Seven neutrons in the 0k17/2 shell with a quadrupole force: bounds on the lowest I = 63/2 level

Seven neutrons occupy one j = 17/2 orbit, a finite basis of 18 states. In MeV,
H = −n₀ − 0.89 n₂ − 0.65 n₄ − 0.32 n₆ + 0.04 n₈ + 0.35 n₁₀ + 0.5 n₁₂ + 0.37 n₁₄ − 0.21 n₁₆,
where n_J counts the pairs of angular momentum J = 0, 2, …, 16. The pair energies are those of a pure quadrupole–quadrupole attraction, rounded. Bound E, the lowest of the four levels with total spin I = 63/2.

Bounds are rounded outwards (lower ones down, upper ones up), and the certificate's collected terms down. Gaps and percentages come from the printed numbers.

⟨H⟩ depends only on the mean n_J ≥ 0, so minimizing it under any conditions that every state obeys bounds E from below. There are 7·6/2 = 21 pairs, so E ≥ 21·(−1) = −21. Written as a sum over pairs, I² fixes X = 6 n₂ + 20 n₄ + 42 n₆ + 72 n₈ + 110 n₁₀ + 156 n₁₂ + 210 n₁₄ + 272 n₁₆ at I(I + 1) + 7·5·j(j + 1) = 4095/4 + 11305/4 = 3850. These sum rules give −9.82, at n₀ ≈ 6.85 and n₁₆ ≈ 14.15.

The square of the rank-k multipole operator (k = 2, …, 17) can't be negative. Recoupled into pairs, it is G_k = 7 + 2 Σ R_k(J) n_J ≥ 0, with R_k(J) = −18{17/2 17/2 J; 17/2 17/2 k} (a 6j symbol). With v particles unpaired (the seniority), the quasi-spin Casimir gives n₀ = (7 − v)(13 − v)/36. Only v = 7 occurs here, so n₀ = 0.

Of these 17 inequalities the minimum violates nine. Each step imposes the violated one that raises the bound most. Only the closest runners-up are named, and bounds come from the unrounded minima.
1. G₅ ≈ 7 − 2 n₀ − 0.983 n₂ + 0.4206 n₄ + 0.8345 n₆ + 0.0042 n₈ − 0.7209 n₁₀ − 0.0181 n₁₂ + 0.707 n₁₄ − 0.9303 n₁₆ is −19.9 there. Imposing G₅ ≥ 0 gives E ≥ −6.32, at n₄ ≈ 6.91, n₁₄ ≈ 1.96 and n₁₆ ≈ 12.14. In its place, G₃ (which was −13) would give −6.38, G₁₇ (which was −6.7) would give −8.30 and G₇ (which was −13) would give −8.96.
2. G₆ ≈ 7 + 2 n₀ + 0.6347 n₂ − 0.7703 n₄ − 0.4437 n₆ + 0.6201 n₈ + 0.2212 n₁₀ − 0.6705 n₁₂ + 0.518 n₁₄ − 0.7248 n₁₆ is −6.1 there. Imposing G₆ ≥ 0 gives E ≥ −5.12, at n₀ ≈ 1.17, n₄ ≈ 5.08, n₁₄ ≈ 4.23 and n₁₆ ≈ 10.52. In its place, G₄ (which was −2.8) would give −5.49, G₃ (which was −4.6) would give −6.27 and G₈ (which was −2.1) would give −6.30.
3. G₃ = 7 − (9044 n₀ + 7091 n₂ + 3241 n₄ − 994 n₆ − 3766 n₈ − 3595 n₁₀ − 329 n₁₂ + 3640 n₁₄ + 1904 n₁₆)/4522 is −6.82 there. Imposing G₃ ≥ 0 gives E ≥ −4.59, at n₀ ≈ 1.16, n₆ ≈ 5.55, n₈ ≈ 0.721, n₁₄ ≈ 2.03 and n₁₆ ≈ 11.54. In its place, n₀ ≤ 0 would give −5.10.
4. G₄ = 7 + (14212 n₀ + 9229 n₂ + 763 n₄ − 5474 n₆ − 5126 n₈ + 935 n₁₀ + 5489 n₁₂ + 440 n₁₄ − 6256 n₁₆)/7106 is −5.5 there. Imposing G₄ ≥ 0 gives E ≥ −2.24, at n₀ ≈ 1.29, n₆ ≈ 3.95, n₈ ≈ 0.513, n₁₂ ≈ 3.14, n₁₄ ≈ 2.20 and n₁₆ ≈ 9.91. In its place, G₇ (which was −2.1) would give −4.28.
5. Imposing n₀ ≤ 0 gives E ≥ −2.18, at n₂ ≈ 1.819, n₆ ≈ 2.717, n₈ ≈ 1.357, n₁₂ ≈ 2.863, n₁₄ ≈ 2.417 and n₁₆ ≈ 9.827. In its place, G₇ (which was −1.7) would give −2.18.
Now all 17 hold. For a certificate, subtract the conditions with rounded multipliers, collect terms, and give all 21 pairs the lowest coefficient:
H ≥ H − 0.296 G₅ − 0.1325 G₆ − 0.5029 G₃ − 0.4287 G₄ − 0.04611 (−n₀) − 0.004518 (X − 3850)
≥ 7.8736 − 0.4785 n₀ − 0.4785 n₂ − 0.4484 n₄ − 0.4783 n₆ − 0.4783 n₈ − 0.4192 n₁₀ − 0.4784 n₁₂ − 0.4785 n₁₄ − 0.4784 n₁₆
≥ 7.8736 − 21·0.4785 ≥ −2.18.
Leaving out one group at a time, the linear program falls to −9.17 without the odd-rank G_k, to −6.27 without the even-rank G_k and by just 0.004 (before rounding) without seniority.

Trial states in this sector bound E from above. The best I = 63/2 vector in 15 determinants (10 ms), with n_J ≈ 0, 0.51, 0.62, 1.21, 1.40, 2.14, 3.20, 4.74, 7.17, gives E ≤ 1.42. (A state of greatest G₂ does as well, to two decimals.) The best vector's excess of 3.60 MeV over −2.18 comes from the certificate's terms (multiplier times value in the unrounded state), led by 0.5029·2.29 for G₃ (32%), 0.4287·2.52 for G₄ (30%), 0.296·2.86 for G₅ (24%), 0.1325·2.76 for G₆ (10%) and 0.0593·2.14 for n₁₀ (4%).

For O of the form a†a†a† (T1) or a†a†a (T2), the three-body terms of O†O + OO† ≥ 0 cancel, which leaves 46 matrix conditions on the n_J, of size ≤ 9. Step 5 violates 18, above all T2 at rank 11/2. That one implies 18 n₀ + 17 n₂ + 16 n₄ + 17 n₆ + 27 n₈ + 18 n₁₀ + 5 n₁₂ + 89 n₁₄ − 65 n₁₆ ≥ 0, where step 5 has −296, and this cut alone gives −1.39. With all 46, a minimum (uncertified) has n_J ≈ 0, 0.89, 0.80, 1.32, 1.37, 1.69, 2.54, 4.48, 7.91.
conditions | E ≥ | gap | time
sum rules | −9.82 | 749% | <1 ms
linear program | −2.18 | 240% | 3 ms
+ T1 | −2.11 | 235% | 30 ms
+ T2 | 0.18 | 83% | 80 ms
Gaps to the upper bound are shares of the 1.5 MeV spread of the pair energies. So 0.18 ≤ E ≤ 1.42 MeV, with the lower bound from the T2 row, whose own certificate isn't printed.

Adding ⟨H⟩ ≤ 1.42 and extremizing each n_J encloses its mean in the true lowest state.
J | linear program | + T1, T2
0 | 0.00 to 0.00 | 0.00 to 0.00
2 | 0.00 to 2.13 | 0.00 to 1.27
4 | 0.00 to 3.59 | 0.00 to 1.93
6 | 0.00 to 4.87 | 0.02 to 2.49
8 | 0.00 to 5.09 | 0.49 to 3.18
10 | 0.00 to 6.29 | 1.04 to 3.44
12 | 0.00 to 7.60 | 2.23 to 4.41
14 | 1.12 to 8.94 | 3.93 to 5.96
16 | 5.82 to 9.83 | 6.70 to 7.92
An average state has n₁₆ = 77/17, so the lowest one has at least 1.4 times as many J = 16 pairs.